A trapped particle with a non-parabolic dispersion

(a) A particle on the line has the energy K + x², with ħ = 1 and K = p⁴ + p²/4, where p is its momentum. Enclose its lowest level, written E₀.
(b) As in (a), with K = p⁴ + 4p².
(c) As in (a), with K = p⁴ + 9p².

Bounds are rounded outwards (lower ones down, upper ones up). Gaps and percentages come from the rounded numbers as printed.

(a) In momentum space the trap acts as the kinetic energy and K as the potential. Renaming p as x gives H = −d²/dx² + V. Here V = x⁴ + x²/4. The ground state has no node, so work among even states. By symmetry all formulas are written for x > 0.

For real W(x), integrating ‖ψ′ + Wψ‖² by parts gives H = A†A + U, with A = d/dx + W and U = V + W′ − W² (W(0) = 0 leaves no boundary term). As A†A ≥ 0, E₀ ≥ inf U, and a number lies under U if the difference can be written with no negative term.

With W = ax, U = x⁴ + (1/4 − a²)x² + a, and inf U is largest near a = 1.08. For W = x,
  W′ = 1 and W² = x²
  U = x⁴ − 3x²/4 + 1
  U − 55/64 = x⁴ − 3x²/4 + 9/64 = (x² − 3/8)² ≥ 0
so E₀ ≥ 55/64 > 0.859.

With W = bx² + ax, U = (1 − b²)x⁴ − 2abx³ + (1/4 − a²)x² + 2bx + a, and inf U is largest near a = 1.04 and b = 0.327. For W = 7x²/20 + 21x/20,
  W′ = 7x/10 + 21/20 and W² = 49x⁴/400 + 147x³/200 + 441x²/400
  U = 351x⁴/400 − 147x³/200 − 341x²/400 + 7x/10 + 21/20
  U − 51/50 = x(x − 11/12)²(351x/400 + 699/800) + (77/6400)(x − 3/2)² + 73x/38400 + 3/1024 ≥ 0
so E₀ ≥ 51/50 = 1.02.

Upper bound. The mean energy of any trial state is at least E₀. The state ψ = e^(−ax²/2) has ⟨xⁿ⁺²⟩/⟨xⁿ⟩ = (n + 1)/(2a), and kinetic energy a/2. So ⟨H⟩ = a/2 + 3/(4a²) + 1/(8a), which has a minimum near a = 1.50, and a = 3/2 gives E₀ ≤ 3/4 + 1/3 + 1/12 = 7/6 < 1.167.

A more flexible state does better. Take ψ = (1 + 2x²/3)φ with φ = e^(−7x²/6), so that ψ′/φ = −14x³/9 − x. Averaging over the normalized φ², ⟨xⁿ⁺²⟩/⟨xⁿ⟩ = 3(n + 1)/14, so ⟨x²⟩ = 3/14, ⟨x⁴⟩ = 27/196, ⟨x⁶⟩ = 405/2744 and ⟨x⁸⟩ = 1215/5488. Then
  norm = ⟨4x⁴/9 + 4x²/3 + 1⟩ = 3/49 + 2/7 + 1 = 66/49
  kinetic = ⟨196x⁶/81 + 28x⁴/9 + x²⟩ = 5/14 + 3/7 + 3/14 = 1
  potential = ⟨4x⁸/9 + 13x⁶/9 + 4x⁴/3 + x²/4⟩ = 135/1372 + 585/2744 + 9/49 + 3/56 = 753/1372
and E₀ ≤ (1 + 753/1372)/(66/49) = 2125/1848 < 1.150.

So 1.020 ≤ E₀ ≤ 1.150, a gap of 11% of the zero-point energy. Numerically (uncertified) E₀ ≈ 1.1488. On the same scale the lower bounds 0.859 and 1.020 miss it by 25% and 11%, and the upper bounds 1.167 and 1.150 by 1.6% and 0.10%.

(b) Here V = x⁴ + 4x².

With W = ax, U = x⁴ + (4 − a²)x² + a, and inf U is largest near a = 2.12. For W = 13x/6,
  W′ = 13/6 and W² = 169x²/36
  U = x⁴ − 25x²/36 + 13/6
  U − 589/288 = x⁴ − 25x²/36 + 35/288 = (x² − 25/72)² + 5/5184 ≥ 0
so E₀ ≥ 589/288 > 2.04513.

With W = bx² + ax, U = (1 − b²)x⁴ − 2abx³ + (4 − a²)x² + 2bx + a, and inf U is largest near a = 2.11 and b = 0.152. For W = 31x²/200 + 211x/100,
  W′ = 31x/100 + 211/100 and W² = 961x⁴/40000 + 6541x³/10000 + 44521x²/10000
  U = 39039x⁴/40000 − 6541x³/10000 − 4521x²/10000 + 31x/100 + 211/100
  U − 211/100 = x(x − 2/3)²(39039x/40000 + 124933/198750) + (1849/99375)x(x − 331/258)² ≥ 0
so E₀ ≥ 211/100 = 2.11.

Upper bound. The state ψ = e^(−ax²/2) has ⟨xⁿ⁺²⟩/⟨xⁿ⟩ = (n + 1)/(2a), and kinetic energy a/2. So ⟨H⟩ = a/2 + 3/(4a²) + 2/a, which has a minimum near a = 2.30, and a = 7/3 gives E₀ ≤ 7/6 + 27/196 + 6/7 = 1271/588 < 2.16157.

A more flexible state does better. Take ψ = (1 + 9x²/20)φ with φ = e^(−3x²/2), so that ψ′/φ = −27x³/20 − 21x/10. Averaging over the normalized φ², ⟨xⁿ⁺²⟩/⟨xⁿ⟩ = (n + 1)/6, so ⟨x²⟩ = 1/6, ⟨x⁴⟩ = 1/12, ⟨x⁶⟩ = 5/72 and ⟨x⁸⟩ = 35/432. Then
  norm = ⟨81x⁴/400 + 9x²/10 + 1⟩ = 27/1600 + 3/20 + 1 = 1867/1600
  kinetic = ⟨729x⁶/400 + 567x⁴/100 + 441x²/100⟩ = 81/640 + 189/400 + 147/200 = 4269/3200
  potential = ⟨81x⁸/400 + 171x⁶/100 + 23x⁴/5 + 4x²⟩ = 21/1280 + 19/160 + 23/60 + 2/3 = 1517/1280
and E₀ ≤ (4269/3200 + 1517/1280)/(1867/1600) = 16123/7468 < 2.15895.

So 2.11000 ≤ E₀ ≤ 2.15895, a gap of 2.3% of the zero-point energy. Numerically (uncertified) E₀ ≈ 2.158821. On the same scale the lower bounds 2.04513 and 2.11000 miss it by 5.3% and 2.3%, and the upper bounds 2.16157 and 2.15895 by 0.13% and 0.0060%.

(c) Here V = x⁴ + 9x².

With W = ax, U = x⁴ + (9 − a²)x² + a, and inf U is largest near a = 3.05. For W = 49x/16,
  W′ = 49/16 and W² = 2401x²/256
  U = x⁴ − 97x²/256 + 49/16
  U − 1209/400 = x⁴ − 97x²/256 + 1/25 = (x² − 1/5)² + 27x²/1280 ≥ 0
so E₀ ≥ 1209/400 = 3.0225.

With W = bx² + ax, U = (1 − b²)x⁴ − 2abx³ + (9 − a²)x² + 2bx + a, and inf U is largest near a = 3.05 and b = 0.0914. For W = x²/10 + 61x/20,
  W′ = x/5 + 61/20 and W² = x⁴/100 + 61x³/100 + 3721x²/400
  U = 99x⁴/100 − 61x³/100 − 121x²/400 + x/5 + 61/20
  U − 61/20 = 99x⁴/100 − 61x³/100 − 121x²/400 + x/5 = (99/100)x²(x − 1/2)² + (19/50)x(x − 55/76)² + 3x/3040 ≥ 0
so E₀ ≥ 61/20 = 3.05.

Upper bound. The state ψ = e^(−ax²/2) has ⟨xⁿ⁺²⟩/⟨xⁿ⟩ = (n + 1)/(2a), and kinetic energy a/2. So ⟨H⟩ = a/2 + 3/(4a²) + 9/(2a), which has a minimum near a = 3.15, and a = 19/6 gives E₀ ≤ 19/12 + 27/361 + 27/19 = 13339/4332 < 3.0792.

So 3.0500 ≤ E₀ ≤ 3.0792, a gap of 0.95% of the zero-point energy. Numerically (uncertified) E₀ ≈ 3.07859. On the same scale the lower bounds 3.0225 and 3.0500 miss it by 1.8% and 0.93%, and the upper by 0.020%.